Closed-form bounds for dibenz[a,h]anthracene in the Hubbard model

The molecule is C₂₂H₁₄, with the SMILES c1ccc2c(c1)ccc1cc3c(ccc4ccccc43)cc12. Its 22 carbons, numbered in that order, have one π orbital each, and the 26 bonds are 1–2–3–4–5–6, 7–8–…–20, 21–22, 1–6, 4–22, 5–7, 9–22, 11–20, 12–21 and 15–20. The Hamiltonian is H = −t Σ hᵢⱼ + U Σ nᵢ↑nᵢ↓, where hᵢⱼ = Σσ (c†ᵢσ cⱼσ + h.c.) hops along a bond. Here t = 1 and U = 6, so energies are in units of t.

We bracket E₀, the lowest energy of this finite lattice model with 22 π electrons, from the bond graph and its spectrum. Working figures are rounded, while bounds come from interval arithmetic.

Bounds are rounded outwards (lower ones down, upper ones up), and working figures to the nearest. Gaps and percentages come from the printed bounds.

The graph is bipartite, with the 11 atoms 1, 3, 5, 8, 10, 12, 14, 16, 18, 20 and 22 on one sublattice and 11 on the other, so by Lieb's theorem the ground state has spin 0. Its adjacency matrix A has no zero eigenvalues, and the eigenvalues are ±x, where y = x² solves y¹¹ − 26y¹⁰ + 287y⁹ − … − 144 = 0. So x = 2.52117, 2.30585, 1.92854, 1.65882, 1.41421 (twice), 1.18342, 1.06964, 0.78656, 0.68433 and 0.47350. Dropping the repulsion gives E₀ ≥ −2Σx ≥ −30.881.

At half filling the repulsion equals 3Σ(nᵢ − 1)². Shared equally among each atom's bonds, it leaves 26 dimers, whose lowest states are singlets at w/2 − √(w²/4 + 4), with w the mean of 6/degree over the two ends.

degrees | bonds | w | energy ≥
2 and 2 | 8 | 3 | −1.0000
2 and 3 | 12 | 5/2 | −1.1085
3 and 3 | 6 | 2 | −1.2361

These add up to −28.7186. Give each atom all of its repulsion and half of each hop. Its d neighbours act as one orbital with hopping √d/2, so that star's lowest energy is 1.5 − √(2.25 + d). With 14 of degree 2 and eight of degree 3, E₀ ≥ −14×0.5616 − 8×0.7913 = −14.1928.

Langer and Mattis's bound splits H − 33 by spin, into two copies of Tσ + 1.5Σsᵢ(nᵢσ − ½), where Tσ is one spin's hopping and sᵢ = 2nᵢ,−σ − 1 = ±1 is conserved. With s the diagonal matrix of those signs, each is at least −½tr√(A² + 2.25 − 1.5(As + sA)). Changing sign on one sublattice reverses only the last term, so by concavity it can be dropped:
E₀ ≥ 33 − tr√(A² + 2.25) ≈ 33 − 2(2.9336 + 2.7508 + 2.4432 + 2.2364 + 2×2.0616 + 1.9106 + 1.8423 + 1.6937 + 1.6487 + 1.5730) = −13.3110, and the certified bound is E₀ ≥ −13.312.

For upper bounds, let the two spins fill the negative levels of −A with opposite staggered potentials ±Δ. At Δ = 2.6, with ω = √(x² + Δ²), each eigenvalue ±x contributes −x²/ω to the hopping energy and Δ/ω to the total staggered moment.

x | eigenvalues | ω | x²/ω | Δ/ω
2.52117 | 2 | 3.6216 | 1.7551 | 0.7179
2.30585 | 2 | 3.4752 | 1.5300 | 0.7482
1.92854 | 2 | 3.2372 | 1.1489 | 0.8032
1.65882 | 2 | 3.0841 | 0.8922 | 0.8430
1.41421 | 4 | 2.9597 | 0.6757 | 0.8785
1.18342 | 2 | 2.8567 | 0.4902 | 0.9101
1.06964 | 2 | 2.8114 | 0.4070 | 0.9248
0.78656 | 2 | 2.7164 | 0.2278 | 0.9571
0.68433 | 2 | 2.6886 | 0.1742 | 0.9670
0.47350 | 2 | 2.6428 | 0.0848 | 0.9838

The hopping energy is −16.1232, and the moment per atom is m = 0.87383. Each atom's double occupancy is (1 − mᵢ²)/4, and uneven moments only lower the total, so this spin-density wave's repulsion is at most 33(1 − m²) ≈ 7.8019, and E₀ ≤ −8.321. A self-consistent unrestricted determinant reaches −8.337, with |n↑ − n↓| = 0.89 (1, 2, 3, 6, 7, 8, 10, 13, 14, 16, 17, 18, 19, 21) and 0.84 (4, 5, 9, 11, 12, 15, 20, 22) on the atoms in brackets.

A product of singlets puts the six-electron ground state on the hexagons {1, 2, 3, 4, 5, 6}, {9, 10, 11, 12, 21, 22} and {15, 16, 17, 18, 19, 20} (at most −2.6485 each) and the two-electron one on 7–8 and 13–14 (3 − √13 = −0.6056 each). The other six bonds average to zero, so E₀ ≤ −9.156.

With the product of singlets, −13.312 ≤ E₀ ≤ −9.156, a gap of 45% of that state's binding energy from separate atoms. Redoing the closed-form constructions at other U, with Δ retuned (to 0, the free determinant, for U ≤ 2), gives:

U | E₀ ≥ | ≤ spin-density wave | ≤ product of singlets | gap to the best of these
0.5 | −28.286 | −28.130 | −25.356 | 0.55%
1 | −25.990 | −25.380 | −22.926 | 2.4%
2 | −22.177 | −19.880 | −18.700 | 12%
4 | −16.807 | −11.938 | −12.662 | 33%
8 | −10.913 | −6.349 | −7.088 | 54%
16 | −6.153 | −3.230 | −3.673 | 68%